At which order in the interaction does each density-matrix bound fail? HSiPH⁺, (8e, 8o)

The model geometry is planar Cs, with these bond lengths in Å: Si–P 2.00; Si–H1 1.49; P–H2 1.52. Angles: H1–Si–P 169°, H2–P–Si 62°. Dihedral: H1–Si–P–H2 0°. H is the Coulomb Hamiltonian of 8 electrons in the 8 active orbitals of a ¹A′ CASSCF/cc-pVDZ solution, with 11 inner orbitals (9 a′, 2 a″) kept full. The orbitals listed are the canonical Hartree–Fock orbitals of this H. This finite model is defined by its integrals in double precision, and its lower bounds say nothing about the continuum.

Orbitals (Cs labels; main atomic weights):
1 (a′): σ(Si–P, P–H2); P 3s 48%, Si 3p 17%, H2 1s 14%
2 (a′): σ(P–H2); P 3p 37%, H2 1s 28%, P 3s 18%
3 (a′): σ(Si–P); P 3p 47%, Si 3s 20%, P 3s 16%
4 (a″): π(Si–P); P 3p 59%, Si 3p 39%
5 (a″): π*(Si–P); Si 3p 55%, P 3p 40%
6 (a′): in-plane π*(Si–P); Si 3p 43%, P 3p 37%, non-valence 16%
7 (a′): σ*(Si–P); P 3p 34%, Si 3s 30%, non-valence 12%
8 (a′): σ*(P–H2); H2 1s 45%, P 3p 31%

The determinant Φ with occupations |22220000⟩ lies at −630.4702 hartree. E is H's lowest singlet eigenvalue, in millihartree (mEh) from there, and −E will be called the correlation energy. Now let F be Φ's Fock operator and H(λ) = F + λ(H − F), with integrals again in double precision. E(λ) is its lowest singlet eigenvalue minus ⟨Φ|H(λ)|Φ⟩. How do the lower bounds on E(λ)/λ² depend on λ?

Energy bounds are rounded outwards (lower ones down, upper ones up). The gaps and percentages that follow come from the printed numbers.

⟨H⟩ is linear in the one- and two-electron density matrices (the moments), so its minimum under conditions that every state obeys is a lower bound, here certified in interval arithmetic. The minimizing moments are called the optimum. With annihilators a, occupations n = a†a and their total N, ⟨B†B⟩ ≥ 0 for any linear combination B of monomials aa (D), a†a† (Q) or a†a (G). For aaa (T1) or a†aa (T2), the three-electron terms cancel in ⟨B†B + BB†⟩ ≥ 0. The moments are spin-invariant, and obey the sum rules ⟨X(N − 8)⟩ = ⟨XS_z⟩ = 0 for X = 1 or a†a.

The orbital energies are −1098, −718, −688, −569, −110, −58, 17, 103 mEh. As λ → 0, E/λ² tends to the MP2 energy. In it, moving electrons i,j → a,b gives −c(x² + y² − xy)/Δ, with the repulsion integrals x = (i,a|j,b) and y = (i,b|j,a), the rise Δ in orbital energies, and c = 1, 2 or 4 orderings of the indices. The largest terms are:
4,4 → 5,5: (4,5|4,5) = 94, so −94²/918 = −9.6
3,4 → 5,7: (3,5|4,7) = −11 and (3,7|4,5) = −55, so −4×(11² + 55² − 11×55)/1164 = −8.7
2,4 → 5,6: (2,5|4,6) = −8 and (2,6|4,5) = −47, so −4×(8² + 47² − 8×47)/1119 = −6.8
2,3 → 6,7: (2,6|3,7) = 37 and (2,7|3,6) = −17, so −4×(37² + 17² + 37×17)/1365 = −6.7
2,2 → 8,8: (2,8|2,8) = 95, so −95²/1642 = −5.5
3,4 → 5,6: (3,5|4,6) = −7 and (3,6|4,5) = −38, so −4×(7² + 38² − 7×38)/1089 = −4.5
3,3 → 6,6: (3,6|3,6) = 70, so −70²/1260 = −3.9
From unrounded integrals, all terms add up to −74.50 (uncertified).

Bounds on E/λ², from above by the numerically exact full-CI state Ψ, with each gap as a share of that correlation energy. Pauli caps each spin orbital at one electron, and – was not solved. At λ = 2, the lowest state is no longer one that resembles Φ.
λ | weight of Φ | upper | D+Pauli | DQ | DG | DQG | DQG+T1 | DQG+T1+T2
1/32 | 0.99994 | −74.85 | −31336 (41765%) | −358 (378%) | −95.5 (28%) | −89.04 (19%) | −78.86 (5.4%) | –
1/16 | 0.99977 | −75.21 | −16220 (21466%) | −359 (377%) | −96.1 (28%) | −89.52 (19%) | −79.23 (5.3%) | –
1/8 | 0.9990 | −75.9531 | −8687 (11337%) | −364 (379%) | −97.4 (28%) | −90.53 (19%) | −80.00 (5.3%) | −75.9563 (0.0042%)
1/4 | 0.9960 | −77.5472 | −4995 (6341%) | −374 (382%) | −100.3 (29%) | −92.80 (20%) | −81.73 (5.4%) | −77.5646 (0.022%)
1/2 | 0.9825 | −81.2624 | −3142 (3766%) | −403 (396%) | −107.4 (32%) | −98.44 (21%) | −86.03 (5.9%) | −81.3693 (0.13%)
1 | 0.908 | −91.948 | −2154 (2243%) | −589 (541%) | −129.1 (40%) | −116.1 (26%) | −99.99 (8.7%) | −92.790 (0.92%)
2 | 0.005 | −190.72 | −1371 (619%) | −1051 (451%) | −242.3 (27%) | −229.1 (20%) | −207.10 (8.6%) | −196.69 (3.1%)
−1/2 | 0.9871 | −69.8164 | −4662 (6578%) | −346 (396%) | −87.79 (26%) | −83.14 (19%) | −74.28 (6.4%) | −69.8696 (0.076%)
−1 | 0.953 | −66.396 | −2733 (4016%) | −388 (484%) | −84.02 (27%) | −80.37 (21%) | −72.04 (8.5%) | −66.694 (0.45%)
seconds at λ = 1 | – | – | 0.1 | 0.2 | 0.2 | 0.3 | 0.6 | 4.4

If a gap in E goes as λᵖ, then doubling λ multiplies the gap in E/λ² by 2ᵖ⁻².
conditions | λ | p
D+Pauli | 1/32 to 1/16 | 2 + log₂(16144.79/31261.15) = 1.0
DQ | 1/32 to 1/16 | 2 + log₂(283.79/283.15) = 2.0
DG | 1/32 to 1/16 | 2 + log₂(20.89/20.65) = 2.0
DQG | 1/32 to 1/16 | 2 + log₂(14.31/14.19) = 2.0
DQG+T1 | 1/32 to 1/16 | 2 + log₂(4.02/4.01) = 2.0
DQG+T1+T2 | 1/8 to 1/4 | 2 + log₂(0.0174/0.0032) = 4.4
To judge by these couplings: D+Pauli fails already at first order; DQ, DG, DQG and DQG+T1 get the second-order (MP2) term wrong; DQG+T1+T2 has an error that falls much faster than λ².

An eigenvalue is the least value of a condition's mean square over B with coefficients of norm 1. These are uncertified, like the moments below (– if above −10⁻⁵).
λ | 1/8 | 1/4 | 1/2 | 1 | 2 | −1/2 | −1
G at the DQ optimum | −0.027 | −0.11 | −0.40 | −3.0 | −3.0 | −0.29 | −1.1
T1 at the DQG optimum | −0.00015 | −0.00068 | −0.0034 | −0.020 | −0.17 | −0.0017 | −0.0057
T2 at the DQG optimum | −0.00023 | −0.0010 | −0.0049 | −0.030 | −0.22 | −0.0026 | −0.0084

At λ = 1/4, the DQ optimum violates G, for example on orbitals 2 [σ(P–H2)] and 3 [σ(Si–P)]. Take B₁ = a†₃↓a₂↓ and B₂ = a†₂↑a₃↑.
rounded mean of | Ψ | DQ
B₁†B₁ = n₂↓(1−n₃↓) = n₂↓ − n₂↓n₃↓ | 0.001 | −0.001
B₂†B₂ = (1−n₂↑)n₃↑ = n₃↑ − n₂↑n₃↑ | 0.001 | −0.001
B₁†B₂ = a†₂↓a₃↓a†₂↑a₃↑ = a†₂↑a†₂↓a₃↓a₃↑ | 0.000 | 0.005
The last column's −0.001 for B₁ is already impossible, and the cross term makes it worse. For B = B₁ − B₂, ⟨B†B⟩ = −0.001 − 0.001 − 2×0.005 = −0.012, against 0.002 in Ψ.

At λ = 1/4, the DQG optimum violates T1, for example on orbitals 3 [σ(Si–P)], 4 [π(Si–P)], 5 [π*(Si–P)], 6 [in-plane π*(Si–P)] and 7 [σ*(Si–P)]. Take B₁ = a₇↑a₆↑a₄↑ and B₂ = a₆↑a₅↑a₃↑ (braces are anticommutators).
rounded mean of | Ψ | DQG
{B₁†, B₁} = n₄↑n₆↑n₇↑ + (1−n₄↑)(1−n₆↑)(1−n₇↑) = 1 − n₄↑ − n₆↑ − n₇↑ + n₄↑n₆↑ + n₄↑n₇↑ + n₆↑n₇↑ | 0.00129 | 0.00140
{B₂†, B₂} = n₃↑n₅↑n₆↑ + (1−n₃↑)(1−n₅↑)(1−n₆↑) | 0.00052 | 0.00023
{B₁†, B₂} = −[n₆↑ + (1−n₆↑)]a†₄↑a†₇↑a₅↑a₃↑ = −a†₄↑a†₇↑a₅↑a₃↑ | −0.00071 | −0.00074
In the last column the cross term's size exceeds the Cauchy–Schwarz limit √(0.00140×0.00023) = 0.00057. For B = B₁ + 2B₂, ⟨B†B + BB†⟩ = 0.00140 + 4×0.00023 − 4×0.00074 = −0.00064, against 0.00053 in Ψ.

At λ = 1/4, the DQG optimum violates T2, for example on orbitals 2 [σ(P–H2)], 5 [π*(Si–P)] and 8 [σ*(P–H2)]. Take B₁ = a†₅↓a₈↑a₂↓ and B₂ = a†₅↑a₈↑a₂↑.
rounded mean of | Ψ | DQG
{B₁†, B₁} = n₂↓(1−n₅↓)n₈↑ + (1−n₂↓)n₅↓(1−n₈↑) = n₅↓ − n₂↓n₅↓ + n₂↓n₈↑ − n₅↓n₈↑ | 0.00036 | 0.00003
{B₂†, B₂} = n₂↑(1−n₅↑)n₈↑ + (1−n₂↑)n₅↑(1−n₈↑) | 0.00028 | −0.00004
{B₁†, B₂} = −[n₈↑ + (1−n₈↑)]a†₂↓a†₅↑a₅↓a₂↑ = −a†₂↓a†₅↑a₅↓a₂↑ | −0.00003 | −0.00020
The last column's −0.00004 for B₂ is already impossible, and the cross term makes it worse. For B = B₁ + B₂, ⟨B†B + BB†⟩ = 0.00003 − 0.00004 − 2×0.00020 = −0.00041, against 0.00058 in Ψ.

At λ = 2, the DQ optimum violates G, for example on orbitals 4 [π(Si–P)] and 5 [π*(Si–P)]. For B = a†₅↑a₄↑, B†B = n₄↑(1−n₅↑) = n₄↑ − n₄↑n₅↑ has the mean 0.350 in Ψ, but −1.000 in that optimum.

At λ = −1, the DG optimum violates Q, for example on orbitals 3 [σ(Si–P)], 4 [π(Si–P)] and 5 [π*(Si–P)]. Take B₁ = a†₅↑a†₅↓, B₂ = a†₄↑a†₄↓ and B₃ = a†₃↑a†₃↓.
rounded mean of | Ψ | DG
B₁†B₁ = (1−n₅↑)(1−n₅↓) = 1 − n₅↑ − n₅↓ + n₅↑n₅↓ | 0.9722 | 0.9697
B₂†B₂ = (1−n₄↑)(1−n₄↓) = 1 − n₄↑ − n₄↓ + n₄↑n₄↓ | 0.0073 | 0.0078
B₃†B₃ = (1−n₃↑)(1−n₃↓) = 1 − n₃↑ − n₃↓ + n₃↑n₃↓ | 0.0053 | 0.0070
B₁†B₂ = a₅↓a₅↑a†₄↑a†₄↓ = a†₄↑a†₄↓a₅↓a₅↑ | 0.0818 | 0.0904
B₁†B₃ = a₅↓a₅↑a†₃↑a†₃↓ = a†₃↑a†₃↓a₅↓a₅↑ | 0.0253 | 0.0455
B₂†B₃ = a₄↓a₄↑a†₃↑a†₃↓ = a†₃↑a†₃↓a₄↓a₄↑ | 0.0032 | −0.0003
For B = B₁ − 7B₂ − 4B₃, the last column gives ⟨B†B⟩ = 0.9697 + 49×0.0078 + 16×0.0070 − 14×0.0904 − 8×0.0455 − 56×0.0003 = −0.1825, against 0.2463 in Ψ.

The DQ gap is 13 times the DG gap with repulsion (λ = 1), and 18 times it with attraction (λ = −1).